Heat-bath dynamics of the Blume–Capel chain

Each site of an infinite chain has a spin +, 0 or −. A configuration's weight has a factor 4 for each bond ++ or −−, 1/4 for each bond +− or −+ and 1/2 for each spin 0. At rate 1 each site is redrawn given all the others. Bound the generator's gap Δ in equilibrium.

All bounds are rounded outwards (lower ones down, upper ones up). The percentage width comes from the printed bounds, as does the factor after “at least”, which is rounded down.

Minus the generator is H = Σhᵢ, with projectors hᵢ = 1 − (conditional average over site i). In each context, with a dot for that site, the odds of +:0:− are
256:8:1 in +·+
16:2:1 in +·0 0·+
2:1:2 in +·− 0·0 −·+
1:2:16 in 0·− −·0
1:8:256 in −·−

Path coupling gives Δ ≥ κ if a one-site difference between two copies always heals faster, by κ, than it spreads. The difference heals at rate 1, and spreads at the total variation by which it shifts a neighbour's law. When the site beyond is +, 0, −, that is:
difference | either side | worst total
+/0 | 624/5035, 42/95, 42/95 | 84/95
+/− | 30/53, 15/19, 30/53 | 30/19
0/− | 42/95, 42/95, 624/5035 | 84/95
So κ = 1 − 30/19 = −11/19, which fails.

On 2 free sites (in parentheses) between fixed ones, the nonzero blocks of H are
+(++,+0,+−,0+,00,0−,−+,−0,−−)+ (and 1 more with this spectrum): characteristic polynomial x(x − 2)⁴(5035x² − 7697x + 2770)(5035x² − 12443x + 7516), eigenvalues 0, 0.580, 0.949, 1.05, 1.42, …
+(++,+0,+−,0+,00,0−,−+,−0,−−)0 (and 3 more with this spectrum): eigenvalues 0, 0.388, 0.935, 1.07, 1.61, …
+(++,+0,+−,0+,00,0−,−+,−0,−−)− (and 1 more with this spectrum): characteristic polynomial x(x − 2)⁴(5035x² − 7598x + 2455)(5035x² − 12542x + 7399), eigenvalues 0, 0.469, 0.960, 1.04, 1.53, …
0(++,+0,+−,0+,00,0−,−+,−0,−−)0: [[30,−10,−5,−10,0,0,−5,0,0], [−80,142,−5,0,−19,0,0,−38,0], [−80,−10,180,0,0,−10,0,0,−80], [−80,0,0,142,−19,−38,−5,0,0], [0,−38,0,−38,152,−38,0,−38,0], [0,0,−5,−38,−19,142,0,0,−80], [−80,0,0,−10,0,0,180,−10,−80], [0,−38,0,0,−19,0,−5,142,−80], [0,0,−5,0,0,−10,−5,−10,30]]/95, eigenvalues 0, 4/19, 86/95, 104/95, 34/19, …

The transfer matrix on +, 0, − is [[16,2,1], [4,2,4], [1,2,16]]/4. From (4x − 1)(4x − 15)(2x − 9) = 0 its top eigenvalue is 9/2, with left vector (4, 1, 4) and right (2, 1, 2). So P(++) = 64/153, P(+0) = 4/153, P(+−) = 4/153, P(0+) = 4/153, P(00) = 1/153, P(0−) = 4/153, P(−+) = 4/153, P(−0) = 4/153, P(−−) = 64/153.

Upper bounds. A test function Σₓe^(ikx)uₓ gives Δ ≤ f/S, its Dirichlet form over its variance, per site. Below, [w] is 1 where the string w occurs and 0 elsewhere. For u = spin at k = 0, f sums probability × rate × |change|² over one direction of each move that contributes: +(0→+)+ 16/1377 × 256/265 × 1; +(0→+)0 4/1377 × 16/19 × 1; +(0→+)− 16/1377 × 2/5 × 1; +(−→+)+ 2/1377 × 256/265 × 4; +(−→+)0 2/1377 × 16/19 × 4; +(−→+)− 32/1377 × 2/5 × 4; +(−→0)+ 2/1377 × 8/265 × 1; +(−→0)0 2/1377 × 2/19 × 1; +(−→0)− 32/1377 × 1/5 × 1; 0(0→+)+ 4/1377 × 16/19 × 1; 0(0→+)0 1/1377 × 2/5 × 1; 0(0→+)− 4/1377 × 1/19 × 1; 0(−→+)+ 2/1377 × 16/19 × 4; 0(−→+)0 2/1377 × 2/5 × 4; 0(−→+)− 32/1377 × 1/19 × 4; 0(−→0)+ 2/1377 × 2/19 × 1; 0(−→0)0 2/1377 × 1/5 × 1; 0(−→0)− 32/1377 × 2/19 × 1; −(0→+)+ 16/1377 × 2/5 × 1; −(0→+)0 4/1377 × 1/19 × 1; −(0→+)− 16/1377 × 1/265 × 1; −(−→+)+ 32/1377 × 2/5 × 4; −(−→+)0 32/1377 × 1/19 × 4; −(−→+)− 512/1377 × 1/265 × 4; −(−→0)+ 32/1377 × 1/5 × 1; −(−→0)0 32/1377 × 2/19 × 1; −(−→0)− 512/1377 × 8/265 × 1. S is the Fourier sum of the covariances at all distances, and both come from unrounded values. The best few distinct bounds from each length of string, with k the best multiple of π/2 or π/3 for each u:
u | mean | covariance at distance 0, 1, … | k | S | f | Δ ≤
spin | 0 | 16/17, 40/51, 100/153 | 0 | 176/17 | 0.160 | 0.0155
[+] | 8/17 | 72/289, 512/2601, 0.163 | 0 | 2.60 | 906/17119 | 0.0204
[0] | 1/17 | 16/289, 8/2601, 4/23409 | 0 | 304/4913 | 892/17119 | 0.843
[+] − [0] | 7/17 | 104/289, 176/867, 142/867 | 0 | 2.727 | 0.1571 | 0.0577
[++] | 64/153 | 0.243, 512/2601, 0.156 | 0 | 2.497 | 0.08574 | 0.0344
[+−] | 4/153 | 596/23409, −16/23409, −0.000603 | 0 | 0.01684 | 0.01494 | 0.888
[+++] | 512/1377 | 0.234, 0.192, 0.156 | 0 | 2.3991 | 0.13124 | 0.0548
[++−] | 32/1377 | 0.0227, −0.000540, −0.000540 | 0 | 0.01480 | 0.01386 | 0.937
Optimizing u on 2, 3, 4, 5 sites (6, 18, 54, 162 parameters, 0.1 s) gives Δ ≤ 0.0149, 0.0144, 0.0143, 0.0143 at k = 0.

Lower bounds. Let εₘ be the least nonzero level of m consecutive terms with the worst fixed boundary. Terms more than 1 apart commute, so their products are ≥ 0, and ‖h‖ ≤ 1. Squaring the block and adding its translates, as Knabe did, then gives Δ ≥ (mεₘ − 1)/(m − 1), which no length below makes positive. More flexibly, a semidefinite program makes Σᵢⱼhᵢhⱼ/(m − |i − j|) − γΣhᵢ/m + Y⊗1 − 1⊗Y ≥ 0 on the block, where Y acts on the excited states of m − 1 terms, within each class of strings that they connect. Over all translates Y cancels and only distant products are missing, so H² ≥ γH and Δ ≥ γ.
m | largest matrix | εₘ ≥ | that boundary | unknowns in Y | γ | seconds
2 | 9 | 4/19 | 0…0 | 27 | fails (≈ −0.061) | 0.02
3 | 27 | 0.1009 | 0…0 | 324 | 0.00378 | 0.1
4 | 81 | 0.0675 | 0…0 | 3159 | 0.0116 | 8
5 | 243 | 0.0520 | 0…0 | – | not run | 0.2

What mattered at m = 3. Each version of that inequality is limited by a worst block state (uncertified), whose products at distance 0, 1, … add up to about the best γ, in units of its energy. With Y = 0 it has 24.5, 51.0, 24.5% of its energy on successive terms, whereas Y forces equal shares.
version | % of its energy in the leading contexts | products by distance | γ
Y = 0 | 0·0: 14, +·0: 14, 0·+: 14, 0·−: 14, the rest: 44 | 1.000, −1.356, 0.024 | none
no products beyond distance 1 | +·−: 18.1, −·+: 18.1, +·+: 12.4, −·−: 12.4, the rest: 39.0 | 1.000, −1.051 | none
full | +·−: 37.2, −·+: 37.2, +·0: 4.2, 0·+: 4.2, the rest: 17.2 | 1.0000, −0.9998, 0.0036 | 0.00378

So 0.0116 ≤ Δ ≤ 0.0143, a width of 19% of the upper bound. The level ε₅ exceeds Δ by a factor of at least 3.6.